Contact forces on a line: energy bounds for AAAABC with masses 1 : 2 : 2

Particles on a continuous line, at zero total momentum, have H = Σpᵢ²/2mᵢ − Σgᵢⱼ δ(xᵢ − xⱼ), with ħ = 1, masses m_A = 1, m_B = 2 and m_C = 2, and couplings g_AA = −1, g_AB = 4, g_AC = 2 and g_BC = 2. Like particles are bosons. Bound the bottom E of the spectrum of AAAABC, and test its stability.

Bounds given as decimals are rounded outwards (lower ones down, upper ones up), and decimal values of ε down. Percentages come from the printed numbers.

Pairs. If the kinetic energy is shared out as Σaᵢⱼpᵢⱼ², with pᵢⱼ conjugate to xᵢ − xⱼ, each attractive pair contributes at least −g²/4a. With μ the reduced mass, the naive a = 1/(10μ) drops the pairs' overall motion, and Hall and Post's a = (mᵢ + mⱼ)/(2μΣm) does not. Their optimized version also mixes spectators' momenta into each pᵢⱼ (particles are numbered alphabetically). Percentages are gaps to the best upper bound, relative to its size.
The attractive pairs AB, AC and BC get a = (3/20, 3/20, 1/10) and E ≥ 4 × (−80/3) + 4 × (−20/3) − 10 = −430/3 (362%), or a = (9/32, 9/32, 1/4) and E ≥ 4 × (−128/9) + 4 × (−32/9) − 4 = −676/9 (142%). With p₁₅ = (p₁ − p₅)/2 − (115/366)(p₂ + p₃ + p₄) − (15/61)p₆, p₁₆ = (p₁ − p₆)/2 − (87/422)(p₂ + p₃ + p₄) − (31/211)p₅ and p₅₆ = (p₅ − p₆)/2 + (14/121)(p₁ + p₂ + p₃ + p₄), the shares can be a = (0.5393, 0.2856, 0.2182), rounded down, and E ≥ −48.26 (55%).

Orderings. Cut space into the orderings of the particles, and split each contact's g into shares y and y′ for the two orderings that meet there. In one ordering, give the particles numbers u that step up by y from left to right. Completing the squares |∂ᵢΨ + 2mᵢuᵢΨ|², with Σmu shifted to 0, absorbs those shares and leaves the energy ε = −2[Σmu² − (Σmu)²/Σm], so E ≥ min ε. One choice is y = g/2. Another is Barta's, 2mᵢuᵢ = −∂ᵢ ln ψ for ψ = exp(−Σκᵢⱼ|xᵢ − xⱼ|) with κ = μg, and then ε is ψ's local energy. Mirror images are counted together.
Here κ = −1/2 (AA), 8/3 (AB), 4/3 (AC) and 2 (BC).
ordering | ε for y = g/2 | 2mu from ψ | its ε
AAAABC | −67/4 | −5/2, −7/2, −9/2, −11/2, 26/3, 22/3 | −1201/18
AAAACB | −27/4 | −5/2, −7/2, −9/2, −11/2, 10/3, 38/3 | −1393/18
AAABAC | −887/16 | −5/2, −7/2, −9/2, 10/3, −1/6, 22/3 | −641/18
AAABCA | −423/16 | −5/2, −7/2, −9/2, 10/3, 14/3, 5/2 | −553/18
AAACAB | −527/16 | −5/2, −7/2, −9/2, 2/3, −17/6, 38/3 | −1145/18
AAACBA | −343/16 | −5/2, −7/2, −9/2, 2/3, 22/3, 5/2 | −649/18
AABAAC | −175/4 | −5/2, −7/2, −2, 5/6, −1/6, 22/3 | −433/18
AABACA | −1127/16 | −5/2, −7/2, −2, 5/6, 14/3, 5/2 | −115/6
AABCAA | −28 | −5/2, −7/2, −2, 2, 7/2, 5/2 | −41/2
AACAAB | −95/4 | −5/2, −7/2, −2, −11/6, −17/6, 38/3 | −1009/18
AACABA | −1007/16 | −5/2, −7/2, −2, −11/6, 22/3, 5/2 | −57/2
ABAAAC | −447/16 | −5/2, −22/3, 11/6, 5/6, −1/6, 22/3 | −577/18
ABAACA | −45 | −5/2, −22/3, 11/6, 5/6, 14/3, 5/2 | −163/6
ACAAAB | −247/16 | −5/2, −14/3, −5/6, −11/6, −17/6, 38/3 | −985/18
BAAAAC | −8 | −38/3, 17/6, 11/6, 5/6, −1/6, 22/3 | −1073/18
Halving is limited by AABACA, where u = (0, −1/2, 3/2, 7/2, 9/2, 11/2) and E ≥ −2[351/4 − (41/2)²/8] = −1127/16 (127%). Barta's choice is limited by AAAACB, and gives E ≥ −1393/18 (149%).

Best shares. Maximizing min ε, with y + y′ ≥ g at each contact, is a convex problem, whose solution is rounded here. The last column compares its multipliers with the orderings' probabilities in the best one-term trial state, each rounded so that they add up to 1.
ordering | y | ε | probability
AAAABC | −0.5, −0.5, −0.5, 3.25, 0.44 | −32.49 | 0.050 / 0.030
AAAACB | −0.5, −0.5, −0.5, 2.47, 1.56 | −32.37 | 0.039 / 0.019
AAABAC | −0.5, −0.5, 2.22, 0.75, 1.04 | −32.52 | 0.059 / 0.053
AAABCA | −0.5, −0.5, 2.6, 0.71, 0.96 | −32.48 | 0.107 / 0.118
AAACAB | −0.5, −0.5, 1.63, −0.47, 2.91 | −32.66 | 0.048 / 0.028
AAACBA | −0.5, −0.5, 2, 1.29, 1.09 | −32.44 | 0.096 / 0.095
AABAAC | −0.5, 1.33, 1.78, −0.5, 1.34 | −32.57 | 0.054 / 0.059
AABACA | −0.5, 1.58, 1.4, 0.51, 0.66 | −32.47 | 0.104 / 0.133
AABCAA | −0.5, 1.87, 1, 1.49, −0.5 | −32.45 | 0.127 / 0.155
AACAAB | −0.5, 0.93, 0.37, −0.5, 3.13 | −32.46 | 0.048 / 0.031
AACABA | −0.5, 1.17, 0, 2.13, 0.87 | −32.44 | 0.098 / 0.107
ABAAAC | 0.52, 2.67, −0.5, −0.5, 1.54 | −32.51 | 0.039 / 0.041
ABAACA | 0.68, 2.42, −0.5, 0.83, 0.46 | −32.62 | 0.077 / 0.092
ACAAAB | 0.32, 1.07, −0.5, −0.5, 3.32 | −32.44 | 0.036 / 0.027
BAAAAC | 3.48, −0.5, −0.5, −0.5, 1.68 | −32.54 | 0.018 / 0.012
So E ≥ −32.66, and with six decimals in y, E ≥ −32.49 (4.6%, 0.1 s).

Upper bounds. The state exp(−Σ c × gap between neighbours) is continuous if each rate c depends only on the two groups that the gap separates, and an ordering then has weight Π1/c, as does its mirror image.
Barta's ψ has c = 5/2 (A|AAABC), 38/3 (B|AAAAC), 22/3 (C|AAAAB), 6 (AA|AABC), 59/6 (AB|AAAC), 43/6 (AC|AAAB), 16 (BC|AAAA), 21/2 (AAA|ABC) and 8 (AAB|AAC), and the weighted mean of its ε gives E ≤ −29.65. Rates (3.2, 11, 7.2, 6.8, 9.8, 7.9, 14, 10, 8.9) give −30.80, and a sum of six such terms gives −31.05 (9.9 s).

Result. The same method bounds the fragments, whose energies are the break-up thresholds. For the whole cluster, −32.49 ≤ E ≤ −31.05. The thresholds obey E(AAABC) ≥ −26.50, E(AABC) + E(AA) ≥ −19.37, E(AAAAB) ≥ −16.35 and E(AAAB) + E(AC) ≥ −14.77, and the rest are no lower than the last, so AAAABC is stable by at least 4.5.